Positive kernels for the spin-½ chain with Ising couplings (1/3)^(r − 1) and a transverse field

Each site n ∈ ℤ has a spin Sₙ of length ½ (ħ = 1), and

H = Σₙ Σᵣ J(r) SˣₙSˣₙ₊ᵣ + Σₙ [−0.25 Sᶻₙ],

with J(r) = (1/3)^(r − 1) for every r ≥ 1. Bound the ground-state energy per site, e, with no cut-off on the range.

Bounds are rounded outwards (lower ones down, upper ones up), and each term of a lower bound, such as the self-energy, is rounded down. Gaps and percentages come from the printed numbers.

For a block of ℓ adjacent spins with total spin T, let Q(ℓ) = (Tˣ)² ≥ 0. Summed over positions, it holds each pair at distance r < ℓ with weight 2(ℓ − r), and each (Sˣₙ)² with weight ℓ. Since J = 1, 1/3, 1/9, 1/27, 1/81, 1/243, … is convex, the numbers a(ℓ) = [J(ℓ − 1) − 2J(ℓ) + J(ℓ + 1)]/2 are positive: a(4) = 2/81, a(5) = 2/243, a(6) = 2/729, a(7) = 2/2187, …. Per site, the sum of a(ℓ)Q(ℓ) over ℓ ≥ 4 is ½G(0) (Sˣₙ)² + Σᵣ G(r) SˣₙSˣₙ₊ᵣ, where G equals J for r ≥ 3 and continues inwards along a straight line, G(2) = 5/27, G(1) = 7/27 and G(0) = 1/3. G is called a positive kernel because this operator is nonnegative. Odd blocks have half-integer spin and Q ≥ 1/4, so it is even at least (1/4)[a(5) + a(7) + …] ≥ 0.0023.

Taking that operator out of H leaves J − G = 20/27 at r = 1 and 4/27 at r = 2, the short-range terms, and the self-energy −(1/6) (Sˣₙ)² = −1/24. Apart from that constant, this is the sum of the translates of

K = (10/27) (Sˣ₁Sˣ₂ + Sˣ₂Sˣ₃) + (4/27) Sˣ₁Sˣ₃ − (1/12) (Sᶻ₁ + Sᶻ₂ + Sᶻ₃),

and so at least K's lowest level per site. The sectors of K begin at −0.192303 for even parity of the number of steps down from all spins up and −0.169 for odd. So e ≥ −0.1924 − 0.0417 + 0.0023 = −0.2318.

A matrix-product state of bond dimension 24, with blocks of over 49 spins bounded piecewise by Cauchy–Schwarz, gives e ≤ −0.21029. It has ⟨Q(4)⟩ = 0.15, ⟨Q(5)⟩ = 0.37, ⟨Q(6)⟩ = 0.21, ⟨Q(7)⟩ = 0.43 and ⟨Q(12)⟩ = 0.40. Its Σ a(ℓ)[⟨Q(ℓ)⟩ − min Q(ℓ)] over 4 ≤ ℓ ≤ 49 is 0.0054, which is 25% of the gap from −0.21029 down to −0.2318.

Using only blocks with ℓ ≥ 6 gives G(0), …, G(4) ≈ 0.0535, 0.0453, 0.0370, 0.0288, 0.02058, so J − G ≈ 0.9547, 0.2963, 0.0823, 0.0165. Sharing each remaining term unevenly among its copies on five spins gives

K = 0.24 Sˣ₁Sˣ₂ + 0.23735 Sˣ₂Sˣ₃ + 0.23735 Sˣ₃Sˣ₄ + 0.24 Sˣ₄Sˣ₅ + 0.17 Sˣ₁Sˣ₃ − 0.0437 Sˣ₂Sˣ₄ + 0.17 Sˣ₃Sˣ₅ + 0.04115 Sˣ₁Sˣ₄ + 0.04115 Sˣ₂Sˣ₅ + 0.0165 Sˣ₁Sˣ₅ − 0.01 Sᶻ₁ − 0.115 Sᶻ₂ − 0.115 Sᶻ₄ − 0.01 Sᶻ₅.

The sectors of K begin at −0.20662 for even parity and −0.20662 for odd. So e ≥ −0.2067 − 0.0067 (self-energy) + 0.0002 (odd blocks) − 0.0001 (rounding of the couplings) = −0.2133.

Below, couplings that fit in a cluster are bounded by minimizing over density matrices with equal left and right marginals. The longer ones are each set to their least value, −0.25 J(r), or absorbed in a kernel that equals J at those distances. It is the straight line, or an optimized one that may hold any squares of weighted sums of 25 adjacent spins and reweight the odd blocks. A gap is the distance to −0.21029 as a fraction of |e| ≈ 0.21029.

spins | ΣJ beyond the cluster | bond by bond | gap | straight line | gap | optimized | gap | its time
3 | 0.17 | −0.246 | 17% | −0.223 | 6.0% | −0.2195 | 4.4% | 0.1 s
4 | 0.056 | −0.234 | 11% | −0.2160 | 2.7% | −0.2157 | 2.6% | 0.1 s
5 | 0.019 | −0.2145 | 2.0% | −0.2129 | 1.2% | −0.2123 | 0.96% | 0.1 s
6 | 0.0062 | −0.2136 | 1.6% | −0.2118 | 0.72% | −0.2117 | 0.67% | 0.1 s
7 | 0.0021 | −0.21125 | 0.46% | −0.21110 | 0.39% | −0.21101 | 0.34% | 1 s

Altogether −0.21101 ≤ e ≤ −0.21029. The lower bound comes from the table's optimized entry for seven spins, by a separate certificate that is not printed. On seven spins the optimized kernel leaves a gap of 0.00072, 1.3 times smaller than the 0.00096 from bounding far bonds one by one. The kernels there, and the uncertified means of SˣₙSˣₙ₊ᵣ, are:

r | J | straight-line G | optimized G | mean with the optimized G | in the trial state
0 | – | 0.0078 | 0.0028 | – | –
1 | 1.0 | 0.0069 | 0.0009 | −0.205 | −0.210
2 | 0.33 | 0.0059 | 0.0003 | 0.191 | 0.199
3 | 0.11 | 0.0050 | 0.0001 | −0.188 | −0.197
4 | 0.037 | 0.0041 | 0.0001 | 0.188 | 0.196
5 | 0.012 | 0.0032 | 0.0002 | −0.191 | −0.195
6 | 0.0041 | 0.0023 | 0.0005 | 0.205 | 0.195